Squares of spin sums for a Heisenberg magnet on a graph of six sites and nine bonds

Site i has spin sᵢ and spin vector Sᵢ (ħ = 1). Enclose the lowest eigenvalue E₀ of
  (a) H = S₁·S₂ + S₁·S₃ + S₁·S₄ + S₂·S₃ + S₂·S₄ + S₃·S₄ + S₄·S₅ + S₄·S₆ + S₅·S₆, with all spins 5/2
  (b) H = S₁·S₂ + S₁·S₃ + S₁·S₄ + S₂·S₃ + S₂·S₄ + S₃·S₄ + S₄·S₅ + S₄·S₆ + S₅·S₆, with all spins 2
  (c) H = S₁·S₂ + S₁·S₃ + 2S₁·S₄ + S₂·S₃ + 2S₂·S₄ + 2S₃·S₄ + S₄·S₅ + S₄·S₆ + S₅·S₆, with all spins 1
  (d) H = 2S₁·S₂ + 2S₁·S₃ + 2S₁·S₄ + 2S₂·S₃ + 2S₂·S₄ + 2S₃·S₄ + S₄·S₅ + S₄·S₆ + S₅·S₆, with all spins 2

(a) Each Sᵢ² is a number, so any diagonal may be added to the matrix of couplings. The diagonal (1, 1, 1, 2, 1, 1) makes it positive semidefinite:
  2H + S₁² + S₂² + S₃² + 2S₄² + S₅² + S₆² = (S₄ + S₅ + S₆)² + (S₁ + S₂ + S₃ + S₄)².
So E₀ ≥ −[35/4 + 35/4 + 35/4 + 2·(35/4) + 35/4 + 35/4]/2 = −245/8 = −30.625. Not every square can vanish:
  (S₄ + S₅ + S₆)² ≥ 3/4, as its spin is at least 1/2.
This adds [3/4]/2, and E₀ ≥ −121/4 = −30.25.

For an upper bound, take coherent spins in a plane, with sites 1 to 6 at 0°, 300°, 120°, 180°, 300°, 60°. Each bond gives its coupling times sᵢsⱼ times a cosine. Leaving out any zeros, ⟨H⟩ = (25/4)·(1/2) + (25/4)·(−1/2) + (25/4)·(−1) + (25/4)·(−1) + (25/4)·(−1/2) + (25/4)·(1/2) + (25/4)·(−1/2) + (25/4)·(−1/2) + (25/4)·(−1/2) = −175/8 = −21.875. For classical vectors of lengths sᵢ the same identity gives H ≥ −175/8, so this is a classical ground state.

To do better, take the state with
  the singlets S₁·S₃ = S₂·S₄ = S₅·S₆ = −35/4
A bond between separate factors of the state gives ⟨Sᵢᶻ⟩⟨Sⱼᶻ⟩. This gives ⟨H⟩ = −35/4 − 35/4 − 35/4 = −105/4 = −26.25.

Hence −30.25 ≤ E₀ ≤ −26.25, a gap of 15% of the trial energy's depth below the spectrum's mean (at 0).

(b) The diagonal (1, 1, 1, 2, 1, 1) makes the couplings positive semidefinite:
  2H + S₁² + S₂² + S₃² + 2S₄² + S₅² + S₆² = (S₄ + S₅ + S₆)² + (S₁ + S₂ + S₃ + S₄)².
So E₀ ≥ −[6 + 6 + 6 + 2·6 + 6 + 6]/2 = −21.

For an upper bound, take coherent spins in a plane, with sites 1 to 6 at 0°, 300°, 120°, 180°, 300°, 60°. Then ⟨H⟩ = 4·(1/2) + 4·(−1/2) + 4·(−1) + 4·(−1) + 4·(−1/2) + 4·(1/2) + 4·(−1/2) + 4·(−1/2) + 4·(−1/2) = −14. For classical vectors the same identity gives H ≥ −14, so this is a classical ground state.

To do better, take the state with
  the singlets S₁·S₄ = S₂·S₃ = S₅·S₆ = −6
This gives ⟨H⟩ = −6 − 6 − 6 = −18.

Hence −21 ≤ E₀ ≤ −18, a gap of 17% of the trial energy's depth below the spectrum's mean (at 0). Numerically (uncertified) E₀ ≈ −19.0000, so the lower bound has 67% of the slack.

(c) The diagonal (1, 1, 1, 5, 1, 1) makes the couplings positive semidefinite:
  2H + S₁² + S₂² + S₃² + 5S₄² + S₅² + S₆² = (S₄ + S₅ + S₆)² + (S₁ + S₂ + S₃ + 2S₄)².
So E₀ ≥ −[2 + 2 + 2 + 5·2 + 2 + 2]/2 = −10. Also
  (S₁ + S₂ + S₃ + 2S₄)² ≥ 2. With A = S₁ + S₂ + S₃ and B = S₄ it equals 2(A + B)² − A² + 2B², which is least when A + B, A and B have the spins 0, 1 and 1.
This adds [2]/2, and E₀ ≥ −9.

For an upper bound, take coherent spins in a plane, with sites 1 to 6 at 0°, 60°, 120°, 240°, 120°, 0°. Then ⟨H⟩ = 1/2 − 1/2 + 2·(−1/2) + 1/2 + 2·(−1) + 2·(−1/2) − 1/2 − 1/2 − 1/2 = −5. For classical vectors the same identity gives H ≥ −5, so this is a classical ground state.

To do better, take the state with
  the singlets S₁·S₄ = S₂·S₃ = S₅·S₆ = −2
This gives ⟨H⟩ = 2·(−2) − 2 − 2 = −8.

Hence −9 ≤ E₀ ≤ −8, a gap of 13% of the trial energy's depth below the spectrum's mean (at 0). Numerically E₀ ≈ −8.0000, so the lower bound has all of the slack.

(d) The diagonal (2, 2, 2, 3, 1, 1) makes the couplings positive semidefinite:
  2H + 2S₁² + 2S₂² + 2S₃² + 3S₄² + S₅² + S₆² = (S₄ + S₅ + S₆)² + 2(S₁ + S₂ + S₃ + S₄)².
So E₀ ≥ −[2·6 + 2·6 + 2·6 + 3·6 + 6 + 6]/2 = −33.

For an upper bound, take coherent spins in a plane, with sites 1 to 6 at 0°, 300°, 120°, 180°, 300°, 60°. Then ⟨H⟩ = 8·(1/2) + 8·(−1/2) + 8·(−1) + 8·(−1) + 8·(−1/2) + 8·(1/2) + 4·(−1/2) + 4·(−1/2) + 4·(−1/2) = −22. For classical vectors the same identity gives H ≥ −22, so this is a classical ground state.

To do better, take the state with
  the singlets S₁·S₃ = S₂·S₄ = S₅·S₆ = −6
This gives ⟨H⟩ = 2·(−6) + 2·(−6) − 6 = −30.

Hence −33 ≤ E₀ ≤ −30, a gap of 10% of the trial energy's depth below the spectrum's mean (at 0). Numerically E₀ ≈ −30.4853, so the lower bound has 84% of the slack.